Twelve spin-polarized electrons on Haldane's sphere at 2l = 26 with V₁ and V₃ repulsion

N = 12 spin-polarized electrons share the 27 orbitals of one Landau level on a sphere, a finite shell with l = 13. That is the value 2l = (5/2) N − 4 of Jain's ν = 2/5 state. With n_m the number of pairs of angular momentum 2l − m (m odd), and Haldane's pseudopotentials V_m as coefficients,
H = n₁ + 0.75 n₃.
Bound the ground-state energy E.

Bounds are rounded outwards (lower ones down, upper ones up), and the certificate's constant down. Gaps come from the printed numbers.

The 13 numbers n_m ≥ 0 sum to 66. Spread evenly over the pair states they give 16.22, the mean energy of all 1.7×10⁷ states. The occupations 110000000111111110000000011 of the L_z orbitals give E ≤ 11.93. An unrestricted determinant (0.2 s) gives E ≤ 11.60. The best vector in 332,578 occupation states (39 s) gives E ≤ 10.46. Gaps to the best upper bound are given as shares of the 5.76 gained below that mean.

Minimizing ⟨H⟩ over mean n_m, under conditions that every state obeys, bounds E from below. The rank-k density multipole has the square G_k = 12 + 2 Σ R_k(m) n_m ≥ 0, where the 6j symbol in R_k(m) = 27(−1)^m{13 13 26−m; 13 13 k} makes it a polynomial in x = (26 − m)(27 − m)/364 − 1: R₁ = x, R₂ = (1092 x² + 3 x − 364)/725.
The G_k with k ≤ 2 leave the bound at the trivial 0.
With G₁, …, G₃ alone, the minimum 4.49 has n₁ ≈ 4.50, n₅ ≈ 34.01, n₁₅ ≈ 17.39 and n₁₇ ≈ 10.11, where R₃ ≈ 0.049, −0.364, 0.314, 0.068 and G₁ = G₂ = G₃ = 0. Dually, with rounded multipliers, every V_m ≥ 0.2153 + 0.6193 R₁ + 0.6517 R₂ + 0.3484 R₃, and Σ R_k n_m ≥ −6, so E ≥ 66·0.2153 − 6·1.6194 ≥ 4.49.
With G₁, …, G₄ alone, the minimum 4.77 has n₁ ≈ 4.77, n₅ ≈ 33.07, n₁₃ ≈ 1.36, n₁₅ ≈ 24.28 and n₂₅ ≈ 2.51, where R₄ ≈ −0.256, 0.111, −0.285, −0.430, 0.945 and G₁ = G₂ = G₃ = G₄ = 0. Dually, again with rounded multipliers, every V_m ≥ 0.2402 + 0.6136 R₁ + 0.6728 R₂ + 0.4298 R₃ + 0.1311 R₄, so E ≥ 66·0.2402 − 6·1.8473 ≥ 4.76.
With G₁, …, G₈ alone, the minimum 5.44 has n₁ ≈ 5.44, n₅ ≈ 29.40, n₉ ≈ 5.61, n₁₁ ≈ 4.91, n₁₇ ≈ 19.78 and n₁₉ ≈ 0.872, where R₈ ≈ −0.301, −0.273, 0.127, −0.272, 0.226, −0.232 and G₁ = G₂ = G₃ = G₇ = G₈ = 0.
With G₁, …, G₁₀ alone, the minimum 5.72 has n₁ ≈ 5.72, n₅ ≈ 27.88, n₉ ≈ 9.99, n₁₃ ≈ 0.999, n₁₅ ≈ 7.11, n₁₇ ≈ 7.72 and n₁₉ ≈ 6.59, where R₉ ≈ −0.197, 0.0003, −0.254, 0.291, −0.028, −0.329, 0.017 and G₁ = G₂ = G₃ = G₇ = G₈ = G₉ = 0.
Each row gives the bound, and the multipole that its minimum violates most, both from unrounded n_m.
conditions | E ≥ | gap | worst multipole | time
G_k, k ≤ 2 | 0.00 | 182% | G₃ = −45 | <1 ms
G_k, k ≤ 3 | 4.49 | 104% | G₇ = −18 | <1 ms
G_k, k ≤ 4 | 4.77 | 99% | G₇ = −27 | 1 ms
G_k, k ≤ 5 | 4.77 | 99% | G₇ = −27 | 1 ms
G_k, k ≤ 6 | 4.77 | 99% | G₇ = −27 | 1 ms
G_k, k ≤ 8 | 5.44 | 87% | G₁₄ = −14 | 2 ms
G_k, k ≤ 10 | 5.72 | 82% | G₁₄ = −7.9 | 5 ms
G_k, k ≤ 12 | 5.72 | 82% | G₁₄ = −7.9 | 4 ms
G_k, k ≤ 16 | 6.20 | 74% | all ≥ 0 | 5 ms

A rounded certificate for the full linear program subtracts
0.3413 G₁ + 0.2989 G₂ + 0.1243 G₃ + 0.05 G₆ + 0.0591 G₇ + 0.0245 G₈ + 0.034 G₁₃ + 0.0876 G₁₄ + 0.0952 G₁₅ + 0.042 G₁₆
from H, leaving the constant −13.8828 and pair energies ≥ 0.3042. So E ≥ 66·0.3042 − 13.8828 ≥ 6.19. The best trial state's excess of 4.27 over that sits, by unrounded values, in n₃ (24%), G₃ (13%), G₁₅ (11%), G₁₄ (11%), G₂ (10%) and G₆ (8%), with the other 23% in smaller terms. The unrounded certificate, which isn't printed, proves the stronger 6.20.

For cubic O, O†O + OO† has no three-body part, so it constrains the n_m too. Its positivity for O = a†a†a† (T1: 35 blocks up to 5×5, 90 ms) gives 7.99 (gap 43%). Adding O = a†a†a (T2: 39 blocks up to 13×13, 0.3 s) gives 9.45 (gap 18%). In all, 9.45 ≤ E ≤ 10.46, with the lower bound from the run with T2, whose own certificate isn't printed.

The mean n_m for m ≤ 19 at each optimum, and the structure factor from all the unrounded n_m (uncertified):
m | x | spread evenly | linear program | + T1, T2 | best trial
1 | 0.79 | 9.59 | 6.20 | 6.95 | 7.12
3 | 0.52 | 8.84 | 0 | 3.34 | 4.45
5 | 0.27 | 8.09 | 24.14 | 14.99 | 12.68
7 | 0.04 | 7.33 | 5.40 | 7.91 | 8.37
9 | −0.16 | 6.58 | 6.87 | 8.20 | 8.28
11 | −0.34 | 5.83 | 2.54 | 5.81 | 6.16
13 | −0.50 | 5.08 | 0.41 | 3.26 | 3.96
15 | −0.64 | 4.32 | 6.98 | 3.53 | 3.47
17 | −0.75 | 3.57 | 5.38 | 3.82 | 3.39
19 | −0.85 | 2.82 | 6.57 | 2.97 | 2.93
G_k/12 for k = 1, …, 12, linear program: 0, 0, 0, 1.03, 2.60, 0, 0, 0, 0.48, 1.86, 1.93, 1.13.
+ T1, T2: 0.01, 0.10, 0.24, 1.51, 1.02, 0.52, 0.29, 0.37, 0.60, 1.25, 1.24, 0.84.
Best trial: 0.02, 0.12, 0.38, 1.42, 0.82, 0.55, 0.42, 0.45, 0.66, 1.05, 1.05, 0.80.

Adding ⟨H⟩ ≤ 10.46 and extremizing each quantity proves that every ground state has 4.89 ≤ ⟨n₁⟩ ≤ 8.63, 2.33 ≤ ⟨n₃⟩ ≤ 7.43, 4.32 ≤ ⟨G₄⟩ ≤ 25.88 and G₁ ≤ 3.08. As L(L + 1) = 182 G₁, its angular momentum is L ≤ 23, out of a possible 90.